Testing a trial state with one node for a well between two plateaus

(a) A particle on the line has H = −d²/dx² + V with V = 8 tanh⁴x + 4 tanh x (ħ²/2m = 1). E₀ < E₁ < … are its levels. Put t = tanh x ∈ (−1, 1), so that t′ = 1 − t² and V = 8t⁴ + 4t, which tends to 4 on the left and 12 on the right. The state ψ = (1/2 + t)φ with φ = e^(−x) sech²x has as many nodes as the eigenfunction of E₁, and mean energy C. Prove or refute the claim E₁ ≤ C.
(b) A particle on the line has H = −d²/dx² + V with V = 12 tanh⁴x + 4 tanh x (ħ²/2m = 1). Put t = tanh x ∈ (−1, 1), so that t′ = 1 − t² and V = 12t⁴ + 4t, which tends to 8 on the left and 16 on the right. The state ψ = (2/5 + t)φ with φ = e^(−x) sech³x has as many nodes as the eigenfunction of E₁, and mean energy C. The rest is as in (a).

Bounds are rounded outwards (lower ones down, upper ones up), and C is rounded towards E₁. Gaps and percentages come from the rounded numbers as printed.

(a) The variational principle covers the trial state only if it is orthogonal to the exact lowest state. Here ψ′/φ = −3t² − 2t + 1/2. Averaging over the normalized φ², (n + 4)⟨tⁿ⁺¹⟩ = n⟨tⁿ⁻¹⟩ − 2⟨tⁿ⟩, so ⟨t⟩ = −1/2, ⟨t²⟩ = 2/5, ⟨t³⟩ = −3/10, ⟨t⁴⟩ = 9/35, ⟨t⁵⟩ = −3/14 and ⟨t⁶⟩ = 4/21. Then
  norm = ⟨t² + t + 1/4⟩ = 2/5 − 1/2 + 1/4 = 3/20
  kinetic = ⟨9t⁴ + 12t³ + t² − 2t + 1/4⟩ = 81/35 − 18/5 + 2/5 + 1 + 1/4 = 51/140
  potential = ⟨8t⁶ + 8t⁵ + 2t⁴ + 4t³ + 4t² + t⟩ = 32/21 − 12/7 + 18/35 − 6/5 + 8/5 − 1/2 = 47/210
so C = (51/140 + 47/210)/(3/20) = 247/63 > 3.920.

Let ξ = P exp(−∫W dx) have one node. States that vanish at ξ's node form a subspace of codimension one, on which Barta's argument works on each side, so E₁ ≥ inf U with U = Hξ/ξ = V + W′ − W² + (2WP′ − P″)/P. W is chosen to cancel the pole, and primes mean d/dx. Take P = t + 1/2 and W = t³ + 17t/20 + 21/20. Then
  2WP′ − P″ = −2t⁵ − 17t³/10 − 21t²/10 + 37t/10 + 21/10 = (−2t⁴ + t³ − 11t²/5 − t + 21/5)(t + 1/2)
  V + W′ − W² = −t⁶ + 33t⁴/10 − 21t³/10 + 571t²/400 + 443t/200 − 101/400
  U = −t⁶ + 13t⁴/10 − 11t³/10 − 309t²/400 + 243t/200 + 1579/400
  U − 131/40 = (t + 2/3)²[(1 − t)[(t + 1)[(t − 2/3)² + 53/90] + 17/54] + 2971/32400] + (449t/16200 + 9497/291600) ≥ 0
so E₁ ≥ 131/40 = 3.275.

A second Ritz value is always an upper bound. Take φ = e^(−5x/4) (sech x)^(7/4) and the orthogonal χ = (t + 5/7)φ. Matrix elements are taken as (g, Hh) = ∫(g′h′ + Vgh). Averaging over the normalized φ², (n + 7/2)⟨tⁿ⁺¹⟩ = n⟨tⁿ⁻¹⟩ − (5/2)⟨tⁿ⟩, so ⟨t⟩ = −5/7, ⟨t²⟩ = 13/21, ⟨t³⟩ = −125/231, ⟨t⁴⟩ = 1483/3003, ⟨t⁵⟩ = −1361/3003 and ⟨t⁶⟩ = 21635/51051. Then
  (φ, Hφ) = ⟨8t⁴ + 49t²/16 + 67t/8 + 25/16⟩ = 11864/3003 + 91/48 − 335/56 + 25/16 = 4285/3003
  (φ, Hχ) = ⟨8t⁵ + 40t⁴/7 + 77t³/16 + 189t²/16 + 649t/112 − 15/112⟩ = −10888/3003 + 59320/21021 − 125/48 + 117/16 − 3245/784 − 15/112 = −704/1911
  (χ, Hχ) = ⟨8t⁶ + 80t⁵/7 + 9129t⁴/784 + 71t³/4 + 91t²/8 + 295t/196 + 9/784⟩ = 173080/51051 − 108880/21021 + 4512769/784784 − 8875/924 + 169/24 − 1475/1372 + 9/784 = 64304/192423
  ‖χ‖² = ⟨t² + 10t/7 + 25/49⟩ = 13/21 − 50/49 + 25/49 = 16/147
The Ritz values solve (E − 4285/3003)(E − 4019/1309) = 30976/24843, so E₀ ≤ 16399/7293 − √((41948/51051)² + 30976/24843) < 0.863 and E₁ ≤ 16399/7293 + √((41948/51051)² + 30976/24843) < 3.635. That is less than C, so the claim is true here.

So 3.275 ≤ E₁ ≤ 3.635, a gap of 12% of the spacing E₁ − E₀ (3.06). Numerically (uncertified) E₁ ≈ 3.5906. On the same scale the lower bound misses it by 10%, and the upper by 1.5%.

(b) Here ψ′/φ = −4t² − 11t/5 + 3/5. Averaging over the normalized φ², (n + 6)⟨tⁿ⁺¹⟩ = n⟨tⁿ⁻¹⟩ − 2⟨tⁿ⟩, so ⟨t⟩ = −1/3, ⟨t²⟩ = 5/21, ⟨t³⟩ = −1/7, ⟨t⁴⟩ = 1/9, ⟨t⁵⟩ = −5/63 and ⟨t⁶⟩ = 5/77. Then
  norm = ⟨t² + 4t/5 + 4/25⟩ = 5/21 − 4/15 + 4/25 = 23/175
  kinetic = ⟨16t⁴ + 88t³/5 + t²/25 − 66t/25 + 9/25⟩ = 16/9 − 88/35 + 1/105 + 22/25 + 9/25 = 808/1575
  potential = ⟨12t⁶ + 48t⁵/5 + 48t⁴/25 + 4t³ + 16t²/5 + 16t/25⟩ = 60/77 − 16/21 + 16/75 − 4/7 + 16/21 − 16/75 = 16/77
so C = (808/1575 + 16/77)/(23/175) = 12488/2277 > 5.48.

Take P = t + 1/3 and W = 5t³/4 + 5t/4 + 43/54. Then
  2WP′ − P″ = −5t⁵/2 − 2t³ − 43t²/27 + 9t/2 + 43/27 = (−5t⁴/2 + 5t³/6 − 41t²/18 − 5t/6 + 43/9)(t + 1/3)
  V + W′ − W² = −25t⁶/16 + 41t⁴/8 − 215t³/108 + 15t²/16 + 217t/108 + 449/729
  U = −25t⁶/16 + 21t⁴/8 − 125t³/108 − 193t²/144 + 127t/108 + 3932/729
  U − 14/3 = (t + 3/5)²[(1 − t)[(t + 1)[(25/16)(t − 3/5)² + 1/16] + 1169/1080] + 221/1350] + (24341/455625 − 16t/3375) ≥ 0
so E₁ ≥ 14/3 > 4.66.

Take φ = e^(−3x/4) sech²x and the orthogonal χ = (t + 3/8)φ. Averaging over the normalized φ², (n + 4)⟨tⁿ⁺¹⟩ = n⟨tⁿ⁻¹⟩ − (3/2)⟨tⁿ⟩, so ⟨t⟩ = −3/8, ⟨t²⟩ = 5/16, ⟨t³⟩ = −13/64, ⟨t⁴⟩ = 159/896, ⟨t⁵⟩ = −1933/14336 and ⟨t⁶⟩ = 3471/28672. Then
  (φ, Hφ) = ⟨12t⁴ + 4t² + 7t + 9/16⟩ = 477/224 + 5/4 − 21/8 + 9/16 = 295/224
  (φ, Hχ) = ⟨12t⁵ + 9t⁴/2 + 6t³ + 37t²/4 + 19t/16 − 69/128⟩ = −5799/3584 + 1431/1792 − 39/32 + 185/64 − 57/128 − 69/128 = −473/3584
  (χ, Hχ) = ⟨12t⁶ + 9t⁵ + 171t⁴/16 + 13t³ + 15t²/16 − 51t/32 + 529/1024⟩ = 10413/7168 − 17397/14336 + 27189/14336 − 169/64 + 75/256 + 153/256 + 529/1024 = 231/256
  ‖χ‖² = ⟨t² + 3t/4 + 9/64⟩ = 5/16 − 9/32 + 9/64 = 11/64
The Ritz values solve (E − 295/224)(E − 21/4) = 20339/200704, so E₀ ≤ 1471/448 − √((881/448)² + 20339/200704) < 1.30 and E₁ ≤ 1471/448 + √((881/448)² + 20339/200704) < 5.28. That is less than C, so the claim is true here.

So 4.66 ≤ E₁ ≤ 5.28, a gap of 15% of the spacing E₁ − E₀ (4.11). Numerically (uncertified) E₁ ≈ 5.210. On the same scale the lower bound misses it by 13%, and the upper by 1.7%.